Two-electron density-matrix bounds for the H₁₀²⁺ ladder at 1.00 Å, (8e, 10o)

The 10 protons form a 2 × 5 square grid, numbered row by row, with the spacing 1.00 Å. H is the Coulomb Hamiltonian of 8 electrons in the 10 natural orbitals of a ¹Ag CASSCF/6-31G solution. This finite model is defined by its integrals in double precision, and its lower bounds say nothing about the continuum.

Orbitals (D2h labels; main atomic weights):
1 (ag): σ; H2/H4/H7/H9 1s 50%, H3/H8 1s 33%
2 (b₂u): σ; H2/H4/H7/H9 1s 53%, H1/H5/H6/H10 1s 45%
3 (ag): σ; H1/H5/H6/H10 1s 66%, H3/H8 1s 33%
4 (b₁u): σ; H2/H4/H7/H9 1s 52%, H3/H8 1s 34%
5 (b₃g): mixed; H2/H4/H7/H9 1s 66%, H1/H5/H6/H10 1s 34%
6 (b₂u): mixed; H1/H5/H6/H10 1s 53%, H2/H4/H7/H9 1s 46%
7 (b₁u): σ*; H1/H5/H6/H10 1s 59%, H3/H8 1s 39%
8 (ag): σ*; H2/H4/H7/H9 1s 48%, H3/H8 1s 32%
9 (b₃g): σ*; H1/H5/H6/H10 1s 66%, H2/H4/H7/H9 1s 34%
10 (b₁u): σ*; H2/H4/H7/H9 1s 46%, H3/H8 1s 27%

The determinant Φ with occupations |2222000000⟩ lies at −4.1511 hartree. E is H's lowest singlet eigenvalue, in millihartree (mEh) from there, and −E will be called the correlation energy. How closely does each positivity condition bound E, and what does it forbid?

Energy bounds are rounded outwards (lower ones down, upper ones up). The gaps and percentages that follow come from the printed numbers, and are rounded down where marked ≥.

⟨H⟩ is linear in the one- and two-electron density matrices (the moments), so its minimum under conditions that every state obeys is a lower bound, here certified in interval arithmetic. The minimizing moments are called the optimum. With annihilators a, occupations n = a†a and their total N, ⟨B†B⟩ ≥ 0 for any linear combination B of monomials aa (D), a†a† (Q) or a†a (G). For aaa (T1) or a†aa (T2), the three-electron terms cancel in ⟨B†B + BB†⟩ ≥ 0. The moments are spin-invariant, and obey the sum rules ⟨X(N − 8)⟩ = ⟨XS_z⟩ = 0 for X = 1 or a†a. So the 8 electrons form 10 singlet and 18 triplet pairs, and the 12 holes 21 and 45. The 719 distinct moments fill blocks of these sizes.
operators | Ag | B₃g | B₁u | B₂u
D, Q, spin 0 | 18 | 12 | 13 | 12
D, Q, spin 1 | 8 | 12 | 13 | 12
G, spin 0 | 26 | 24 | 26 | 24
G, spin 1 | 26 | 24 | 26 | 24
T1, spin 1/2 | 83 | 82 | 83 | 82
T1, spin 3/2 | 28 | 32 | 28 | 32
T2, spin 1/2 | 252 | 248 | 252 | 248
T2, spin 3/2 | 111 | 114 | 111 | 114

H couples Φ by V = 111 mEh to a function with occupations |2220200000⟩ that lies Δ = 409 above it, so those two alone reach about Δ/2 − √(V² + Δ²/4) = −28. Full CI (3,540 ¹Ag functions) gives a state Ψ with the leading weights |2222000000⟩ 0.865, |2220200000⟩ 0.035, |2211110000⟩ 0.019, |2202020000⟩ 0.0084, |2112101000⟩ 0.0067, |2211001100⟩ 0.0050 and occupations 1.977, 1.958, 1.914, 1.865, 0.128, 0.072, 0.037, 0.026, 0.015, 0.007. Ψ proves E ≤ −153.92 and is numerically exact, so a lower bound's gap to that is its own slack. Among cheaper upper bounds, CISD (92 functions) gives −137.6, CISDT (459 functions) gives −145.2 and CISDTQ (1,417 functions) gives −153.51.

In the ladder, Pauli caps each spin orbital at one electron. An eigenvalue is the least value of a condition's mean square over B with coefficients of norm 1, and the last column has those below −10⁻⁵ of the next two conditions, at each optimum.
conditions | E ≥ | gap | gap over −E | seconds | eigenvalues
D | −4858 | 4704.08 | 3056% | 0.4 | Q −3.0, G −12
D+Pauli | −3037 | 2883.08 | 1873% | 0.4 | Q −1.0, G −5.3
DQ | −1083 | 929.08 | 604% | 0.5 | G −2.1, T1 −0.48
DG | −216.6 | 62.68 | 41% | 0.6 | Q −0.045, T1 −0.048
DQG | −206.6 | 52.68 | 34% | 0.6 | T1 −0.025, T2 −0.034
DQG+T1 | −181.2 | 27.28 | 18% | 1.7 | T2 −0.0093
DQG+T2 | −157.01 | 3.09 | 2.0% | 9.9 | T1 −0.00021
DQG+T1+T2 | −156.97 | 3.05 | 2.0% | 9.6 | –

D alone lets orbital 2 [σ] hold 3.89 electrons, and Pauli closes 39% of the D gap.

The D+Pauli optimum violates Q, for example on orbitals 1, 2 [σ]. Take B₁ = a†₂↑a†₂↓ and B₂ = a†₁↑a†₁↓.
rounded mean of | Ψ | D+Pauli
B₁†B₁ = (1−n₂↑)(1−n₂↓) = 1 − n₂↑ − n₂↓ + n₂↑n₂↓ | 0.008 | 0.839
B₂†B₂ = (1−n₁↑)(1−n₁↓) = 1 − n₁↑ − n₁↓ + n₁↑n₁↓ | 0.003 | 0.409
B₁†B₂ = a₂↓a₂↑a†₁↑a†₁↓ = a†₁↑a†₁↓a₂↓a₂↑ | 0.003 | −1.539
In the last column the cross term's size exceeds the Cauchy–Schwarz limit √(0.839×0.409) = 0.586. For B = B₁ + B₂, ⟨B†B⟩ = 0.839 + 0.409 − 2×1.539 = −1.830, against 0.017 in Ψ. In all, Q closes 68% of the D+Pauli gap. Imposing this 2×2 block alone gives E ≥ −2959, or 4.0% of the gain from Q. All of Q on these 2 orbitals gives E ≥ −2902, or 6.9% of that gain.

The DQ optimum violates G, for example on orbitals 1, 2, 4 [σ] and 5 [mixed]. Take B₁ = a†₂↓a₅↓ and B₂ = a†₁↑a₄↑.
rounded mean of | Ψ | DQ
B₁†B₁ = (1−n₂↓)n₅↓ = n₅↓ − n₂↓n₅↓ | 0.007 | 0.106
B₂†B₂ = (1−n₁↑)n₄↑ = n₄↑ − n₁↑n₄↑ | 0.010 | 0.057
B₁†B₂ = a†₅↓a₂↓a†₁↑a₄↑ = −a†₁↑a†₅↓a₄↑a₂↓ | 0.000 | −0.473
In the last column the cross term's size exceeds the Cauchy–Schwarz limit √(0.106×0.057) = 0.078. For B = B₁ + B₂, ⟨B†B⟩ = 0.106 + 0.057 − 2×0.473 = −0.783, against 0.017 in Ψ. In all, G closes 94% of the DQ gap. Imposing this 2×2 block alone gains next to nothing. All of G on these 4 orbitals gives E ≥ −1071, or 1.4% of the gain from G.

The DG optimum violates Q, for example on orbitals 2, 4 [σ] and 5 [mixed]. Take B₁ = a†₅↑a†₅↓, B₂ = a†₄↑a†₄↓ and B₃ = a†₂↑a†₂↓.
rounded mean of | Ψ | DG
B₁†B₁ = (1−n₅↑)(1−n₅↓) = 1 − n₅↑ − n₅↓ + n₅↑n₅↓ | 0.915 | 0.905
B₂†B₂ = (1−n₄↑)(1−n₄↓) = 1 − n₄↑ − n₄↓ + n₄↑n₄↓ | 0.045 | 0.079
B₃†B₃ = (1−n₂↑)(1−n₂↓) = 1 − n₂↑ − n₂↓ + n₂↑n₂↓ | 0.008 | 0.020
B₁†B₂ = a₅↓a₅↑a†₄↑a†₄↓ = a†₄↑a†₄↓a₅↓a₅↑ | −0.180 | −0.234
B₁†B₃ = a₅↓a₅↑a†₂↑a†₂↓ = a†₂↑a†₂↓a₅↓a₅↑ | −0.051 | −0.101
B₂†B₃ = a₄↓a₄↑a†₂↑a†₂↓ = a†₂↑a†₂↓a₄↓a₄↑ | 0.013 | 0.004
For B = B₁ + 2B₂ + 3B₃, the last column gives ⟨B†B⟩ = 0.905 + 4×0.079 + 9×0.020 − 4×0.234 − 6×0.101 + 12×0.004 = −0.093, against 0.297 in Ψ. In all, Q closes 16% of the DG gap. Imposing this 3×3 block alone gains next to nothing. All of Q on these 3 orbitals gains next to nothing.

The DQG optimum violates T1, for example on orbitals 4 [σ], 5 [mixed] and 7 [σ*]. Take B₁ = a₇↑a₅↓a₅↑ and B₂ = a₇↑a₄↓a₄↑ (braces are anticommutators).
rounded mean of | Ψ | DQG
{B₁†, B₁} = n₅↑n₅↓n₇↑ + (1−n₅↑)(1−n₅↓)(1−n₇↑) = 1 − n₅↑ − n₅↓ − n₇↑ + n₅↑n₅↓ + n₅↑n₇↑ + n₅↓n₇↑ | 0.903 | 0.912
{B₂†, B₂} = n₄↑n₄↓n₇↑ + (1−n₄↑)(1−n₄↓)(1−n₇↑) | 0.051 | 0.047
{B₁†, B₂} = [n₇↑ + (1−n₇↑)]a†₅↑a†₅↓a₄↓a₄↑ = a†₅↑a†₅↓a₄↓a₄↑ | −0.180 | −0.224
In the last column the cross term's size exceeds the Cauchy–Schwarz limit √(0.912×0.047) = 0.207. For B = B₁ + 4B₂, ⟨B†B + BB†⟩ = 0.912 + 16×0.047 − 8×0.224 = −0.128, against 0.279 in Ψ. In all, T1 closes 48% of the DQG gap. Imposing this 2×2 block alone gains next to nothing. All of T1 on these 3 orbitals gives E ≥ −206.4, or 0.8% of the gain from T1.

The DQG optimum violates T2, for example on orbitals 2, 3 [σ], 5 [mixed] and 7 [σ*]. Take B₁ = a†₅↓a₅↑a₂↓ and B₂ = a†₅↓a₇↑a₃↓.
rounded mean of | Ψ | DQG
{B₁†, B₁} = n₂↓n₅↑(1−n₅↓) + (1−n₂↓)(1−n₅↑)n₅↓ = n₅↓ + n₂↓n₅↑ − n₂↓n₅↓ − n₅↑n₅↓ | 0.0220 | 0.0117
{B₂†, B₂} = n₃↓(1−n₅↓)n₇↑ + (1−n₃↓)n₅↓(1−n₇↑) | 0.0172 | 0.0058
{B₁†, B₂} = [(1−n₅↓) + n₅↓]a†₂↓a†₅↑a₇↑a₃↓ = a†₂↓a†₅↑a₇↑a₃↓ | 0.0063 | 0.0112
In the last column the cross term's size exceeds the Cauchy–Schwarz limit √(0.0117×0.0058) = 0.0082. For B = B₁ − B₂, ⟨B†B + BB†⟩ = 0.0117 + 0.0058 − 2×0.0112 = −0.0049, against 0.0266 in Ψ. In all, T2 closes 94% of the DQG gap. Imposing this 2×2 block alone gains next to nothing. All of T2 on these 4 orbitals gives E ≥ −205.4, or 2.4% of the gain from T2.

T2 closes 89% of the DQG+T1 gap. Its eigenvalue −0.0093 at that optimum belongs to B = 0.55 a†₅↓a₅↑a₃↓ − 0.38 n₅↓a₃↑ + 0.29 n₃↓a₃↑ + 0.18 a†₅↓a₇↑a₂↓ + 0.18 n₅↑a₃↑ + …

The optima's moments, here and above, are uncertified. In this selection, n with no arrow counts both spins, and S is an orbital's spin.
rounded mean of | Ψ | DQG+T1+T2 | DQG+T1 | DQG | DQ
n₁ | 1.977 | 1.976 | 1.972 | 1.962 | 1.333
n₂ | 1.958 | 1.955 | 1.949 | 1.939 | 1.082
n₃ | 1.914 | 1.908 | 1.892 | 1.899 | 1.061
n₄ | 1.865 | 1.856 | 1.823 | 1.810 | 0.972
n₅ | 0.128 | 0.137 | 0.154 | 0.161 | 0.948
n₆ | 0.072 | 0.079 | 0.101 | 0.099 | 0.982
n₇ | 0.037 | 0.040 | 0.047 | 0.054 | 0.612
n₈ | 0.026 | 0.028 | 0.031 | 0.041 | 0.574
n₉ | 0.015 | 0.015 | 0.020 | 0.022 | 0.391
n₁₀ | 0.007 | 0.007 | 0.010 | 0.011 | 0.046
a†₅↑a†₅↓a₄↓a₄↑ | −0.180 | −0.183 | −0.187 | −0.224 | −0.345
a†₆↑a†₆↓a₃↓a₃↑ | −0.093 | −0.097 | −0.108 | −0.141 | 0.154
a†₇↑a†₇↓a₃↓a₃↑ | −0.059 | −0.060 | −0.070 | −0.079 | −0.286
S₄·S₅ | −0.016 | −0.016 | −0.019 | −0.012 | 0.266
S₃·S₆ | −0.015 | −0.014 | −0.016 | −0.013 | 0.231

So −156.97 ≤ E ≤ −153.92. CISD provably holds at least 137.6/206.6 ≥ 66.6% of the correlation energy by DQG, and 137.6/156.97 ≥ 87.6% by DQG+T1+T2.